Building the Kantorovich potential of five electrons on 11 sites of a kagome lattice

A finite lattice model has five electrons, at most one per site. Along two unit vectors at 60°, the sites are A (5,0), B (3,1), C (4,1), D (5,1), E (3,2), F (0,3), G (1,3), H (2,3), J (3,3), K (4,3), L (3,4):

         A
      B C D
       E
  F G H J K
         L

The gate-screened pair energy 200(1/r − 1/√(r² + 36)) is rounded to w = 167, 83, 68, 45, 37, 29, 27, 22, 19 at squared distances r² = 1, 3, 4, 7, 9, 12, 13, 16, 19. The mean occupations are ρ = A 0.6, B 0.4, C 0.6, D 0.8, E 0.4, F 0.2, G 0.2, H 0.4, J 0.4, K 0.6, L 0.4. A plan is a mixture of configurations (lists of occupied sites) with these means, and V is the least mean repulsion of any plan. No quantum state with these occupations has less.

The pair energies are
   B   C   D   E  F   G   H   J   K   L
A 83 167 167  68 19  27  37  45  45  29
B    167  68 167 45  68  83  68  45  37
C        167 167 29  45  68  83  68  45
D             83 19  29  45  68  83  45
E                45  83 167 167  83  68
F                   167  68  37  22  27
G                       167  68  37  45
H                           167  68  83
J                               167 167
K                                   167

Given any potential u on the sites, call a configuration's repulsion minus its sum of u its net energy. If c is the lowest of the 462 net energies, averaging gives V ≥ c + Σ u_i ρ_i. Start from the potential of ρ less the one unit of charge nearest the site (its own first), rounded: u = A 308, B 296, C 435, D 350, E 410, F 110, G 178, H 287, J 380, K 291, L 237. The lowest is CDEFL, with c = 695 − 435 − 350 − 410 − 110 − 237 = −847, so V ≥ −847 + 1602 = 755.

If every lowest configuration has at most k electrons in a set S, but ρ(S) > k, raising u on S by δ gains δ(ρ(S) − k), until a fuller configuration ties. Each step scans many sets for an S with a large gain. It lists the configurations that are lowest, then one that ties with them soonest and its present net energy.
1. S = ABCDEHJKL has ρ = 4.6 but gets 4 from CDEFL. ABDHK has 5 there, at 724 − 308 − 296 − 350 − 287 − 291 = −808, so δ = 39. Now u = (347, 335, 474, 389, 449, 110, 178, 326, 419, 330, 276), c = −1003, V ≥ 778.4.
2. S = DGJ has ρ = 1.4 but gets 1 from ABDHK, CDEFL. ACGJK has 2 there, at 752 − 347 − 474 − 178 − 419 − 330 = −996, so δ = 7. Now u = (347, 335, 474, 396, 449, 110, 185, 326, 426, 330, 276), c = −1010, V ≥ 781.2.
3. S = CDHJ has ρ = 2.2 but gets 2 from ABDHK, ACGJK, ADEFJ, CDEFL. ABDHJ has 3 there, at 831 − 347 − 335 − 396 − 326 − 426 = −999, so δ = 11. Now u = (347, 335, 485, 407, 449, 110, 185, 337, 437, 330, 276), c = −1032, V ≥ 783.4.
4. S = EHJKL has ρ = 2.2 but gets 2 from ABDHJ, ABDHK, ACGJK, ADEFJ, BCDHK, BCDHL, CDEFL, CDFHK. ADEHK has 3 there, at 846 − 347 − 407 − 449 − 337 − 330 = −1024, so δ = 8. Now u = (347, 335, 485, 407, 457, 110, 185, 345, 445, 338, 284), c = −1048, V ≥ 785.
5. S = BEJKL has ρ = 2.2 but gets at most 2 from ABDHJ, ABDHK, ACGJK, ADEFJ, ADEHK, ADEHL, BCDHK, BCDHL, CDEFL, CDFHK. ABDJL has 3 there, at 777 − 347 − 335 − 407 − 445 − 284 = −1041, so δ = 7. Now u = (347, 342, 485, 407, 464, 110, 185, 345, 452, 345, 291), c = −1062, V ≥ 786.4.

The lowest configurations can now be mixed into ρ, and such a plan attains the bound:
probability | configuration | repulsion | sum of u
0.2 | ABDJL | 83 + 167 + 45 + 29 + 68 + 68 + 37 + 68 + 45 + 167 = 777 | 1839
0.2 | ACGJK | 167 + 27 + 45 + 45 + 45 + 83 + 68 + 68 + 37 + 167 = 752 | 1814
0.2 | ADEHK | 167 + 68 + 37 + 45 + 83 + 45 + 83 + 167 + 83 + 68 = 846 | 1908
0.2 | BCDHK | 167 + 68 + 83 + 45 + 167 + 68 + 68 + 45 + 83 + 68 = 862 | 1924
0.2 | CDEFL | 167 + 167 + 29 + 45 + 83 + 19 + 45 + 45 + 68 + 27 = 695 | 1757
Hence V = 0.2·777 + 0.2·752 + 0.2·846 + 0.2·862 + 0.2·695 = 786.4, which is 206.64 below the mean field, Σ_{i<j} w_ij ρ_i ρ_j = 993.04. Relative to that 206.64, the gap was 15% initially, 3.9% after step 1, 1.5% after step 3 and 0.68% after step 4.